Bottom of the lowest band, from local energies, in an orthorhombic lattice with space group Pmc2₁

A particle in the infinite continuum has H = −∇² + V, where

V = 0.1 C₁ + 0.1 C₂ + 0.2 C₃ + 0.1 C₄
C₁ = cos y
C₂ = cos x
C₃ = sin y sin z
C₄ = cos x sin y cos z

The coordinates are the phases bᵢ·r of the cell's reciprocal basis, so ∇² = ∂x² + 0.75∂y² + 1.25∂z², with energies in units of ħ²b₁²/2m. Reciprocal vectors G = (h, j, l) have integer entries, and |G|² = h² + 0.75j² + 1.25l². Bound the least energy E₀, which is measured from V's mean.

Bounds are rounded outwards (lower ones down, upper ones up). Percentages come from the printed numbers.

Term by term V ≥ −(0.1×1 + 0.1×1 + 0.2×1 + 0.1×1) = −0.5, and subdividing the cell proves V ≥ v = −0.345. To improve on E₀ ≥ −0.345, write H = (∇ + ∇S)†·(∇ + ∇S) + ε, with S real and periodic. Here ε = V + ∇²S − |∇S|² is the local energy of exp(−S). The first term is nonnegative and annihilates exp(−S), so min ε ≤ E₀ ≤ max ε (Barta).

Build S from C₁, C₂, C₃ and C₄. Each symmetrized wave C below has −∇²C = tC, so its coefficient in ∇Cᵢ·∇Cⱼ is that in CᵢCⱼ times (tᵢ + tⱼ − t)/2.

wave | t | size at most
C₁ | 0.75 | 1
C₂ | 1 | 1
C₃ | 2 | 1
C₄ | 3 | 1
C₅ = cos x cos y | 1.75 | 1
C₆ = sin y cos z | 2 | 1
C₇ = cos x sin y sin z | 3 | 1
C₈ = cos 2y | 3 | 1
C₉ = cos 2x | 4 | 1
C₁₀ = sin 2y sin z | 4.25 | 1
C₁₁ = cos 2z | 5 | 1
C₁₂ = cos x sin 2y cos z | 5.25 | 1
C₁₃ = cos 2x sin y cos z | 6 | 1
C₁₄ = cos x sin 2z | 6 | 1
C₁₅ = cos 2x cos 2y | 7 | 1
C₁₆ = cos 2y cos 2z | 8 | 1
C₁₇ = cos 2x cos 2z | 9 | 1
C₁₈ = cos x cos 2y sin 2z | 9 | 1
C₁₉ = cos 2x cos 2y cos 2z | 12 | 1

C₁² = 1/2 + (1/2) C₈, so |∇C₁|² = 3/8 − (3/8) C₈
C₁C₂ = C₅, so ∇C₁·∇C₂ = 0
C₁C₃ = (1/2) C₁₀, so ∇C₁·∇C₃ = −(3/8) C₁₀
C₁C₄ = (1/2) C₁₂, so ∇C₁·∇C₄ = −(3/8) C₁₂
C₂² = 1/2 + (1/2) C₉, so |∇C₂|² = 1/2 − (1/2) C₉
C₂C₃ = C₇, so ∇C₂·∇C₃ = 0
C₂C₄ = (1/2) C₆ + (1/2) C₁₃, so ∇C₂·∇C₄ = (1/2) C₆ − (1/2) C₁₃
C₃² = 1/4 − (1/4) C₈ − (1/4) C₁₁ + (1/4) C₁₆, so |∇C₃|² = 1/2 − (1/8) C₈ + (1/8) C₁₁ − (1/2) C₁₆
C₃C₄ = (1/4) C₁₄ − (1/4) C₁₈, so ∇C₃·∇C₄ = −(1/8) C₁₄ + (1/2) C₁₈
C₄² = 1/8 − (1/8) C₈ + (1/8) C₉ + (1/8) C₁₁ − (1/8) C₁₅ − (1/8) C₁₆ + (1/8) C₁₇ − (1/8) C₁₉, so |∇C₄|² = 3/8 − (3/16) C₈ + (1/8) C₉ + (1/16) C₁₁ + (1/16) C₁₅ + (1/8) C₁₆ − (3/16) C₁₇ + (3/8) C₁₉

For S = s₁C₁ + s₂C₂ + s₃C₃ + s₄C₄, ε has mean −0.375 s₁² − 0.5 s₂² − 0.5 s₃² − 0.375 s₄², and its terms include C₁ times 0.1 − 0.75 s₁, C₂ times 0.1 − s₂, C₃ times 0.2 − 2 s₃ and C₄ times 0.1 − 3 s₄.

The coefficients 2/15, 0.1, 0.1 and 1/30 would make ∇²S cancel V. Tuned for a term-by-term estimate, S = 0.13 C₁ + 0.1 C₂ + 0.1 C₃ + 0.033 C₄ gives
ε = −0.016745875 + 0.0025 C₁ + 0.001 C₄ − 0.0033 C₆ + 0.0077916875 C₈ + 0.004863875 C₉ + 0.00975 C₁₀ − 0.0013180625 C₁₁ + 0.0032175 C₁₂ + 0.0033 C₁₃ + 0.000825 C₁₄ − 0.0000680625 C₁₅ + 0.004863875 C₁₆ + 0.0002041875 C₁₇ − 0.0033 C₁₈ − 0.000408375 C₁₉.
The waves add up to at most 0.04672 in size, so E₀ ≥ −0.0635.

Tuned for the true minimum, S = 0.12 C₁ + 0.09 C₂ + 0.096 C₃ + 0.034 C₄ gives
ε = −0.0144915 + 0.01 C₁ + 0.01 C₂ + 0.008 C₃ − 0.002 C₄ − 0.00306 C₆ + 0.00676875 C₈ + 0.0039055 C₉ + 0.00864 C₁₀ − 0.00122425 C₁₁ + 0.00306 C₁₂ + 0.00306 C₁₃ + 0.000816 C₁₄ − 0.00007225 C₁₅ + 0.0044635 C₁₆ + 0.00021675 C₁₇ − 0.003264 C₁₈ − 0.0004335 C₁₉.
At (π/2, π/2, 0), ε ≈ −0.0377, and subdivision proves −0.0397 ≤ ε ≤ 0.023 everywhere.

Since min ε is concave in S, it can be maximized numerically, and then proved by subdivision. The listed waves join S in order of their terms' sizes in the last ε above. The shortfall is measured from the upper end of −0.016955 ≤ E₀ ≤ −0.016954, which Ritz's method and a Schur complement give in 549 fully symmetric functions (the ground state is positive, so it has that symmetry).

waves in S | rounded coefficients of C₁, C₂, C₃, C₄ | E₀ ≥ | relative shortfall | time
C₁, C₂, C₃ and C₄ | 0.12, 0.091, 0.096, 0.034 | −0.0395 | 133% | 0.1 s
+ C₈, C₁₀ | 0.13, 0.094, 0.098, 0.035 | −0.0303 | 79% | 0.2 s
+ C₉, C₁₆, C₁₈ | 0.13, 0.100, 0.099, 0.033 | −0.0233 | 37% | 0.4 s
+ C₆, C₁₁, C₁₂, C₁₃, C₁₄ | 0.13, 0.100, 0.100, 0.033 | −0.0184 | 8.5% | 0.5 s
+ C₅, C₇, C₁₅, C₁₇, C₁₉ | 0.13, 0.100, 0.100, 0.033 | −0.0182 | 7.3% | 0.7 s
+ 19 more from the previous row's ε | 0.13, 0.100, 0.100, 0.033 | −0.01727 | 1.9% | 1.4 s

Add one wave to C₁, C₂, C₃ and C₄ and optimize again, for six of the 15 others. C₆ with a rounded coefficient of −0.0031 gives E₀ ≥ −0.0345 (removing 22% of the shortfall), C₈ with 0.0030 gives −0.0321 (33%), C₉ with 0.0019 gives −0.0335 (27%) and C₁₆ with 0.00083 gives −0.0345 (22%). C₁₀ and C₁₈ each remove little or nothing.

Second-order perturbation theory gives −0.1²×(1/2)/0.75 − 0.1²×(1/2)/1 − 0.2²×(1/4)/2 − 0.1²×(1/8)/3 ≈ −0.0170833, which is provably too low, by about 0.76% of |E₀|.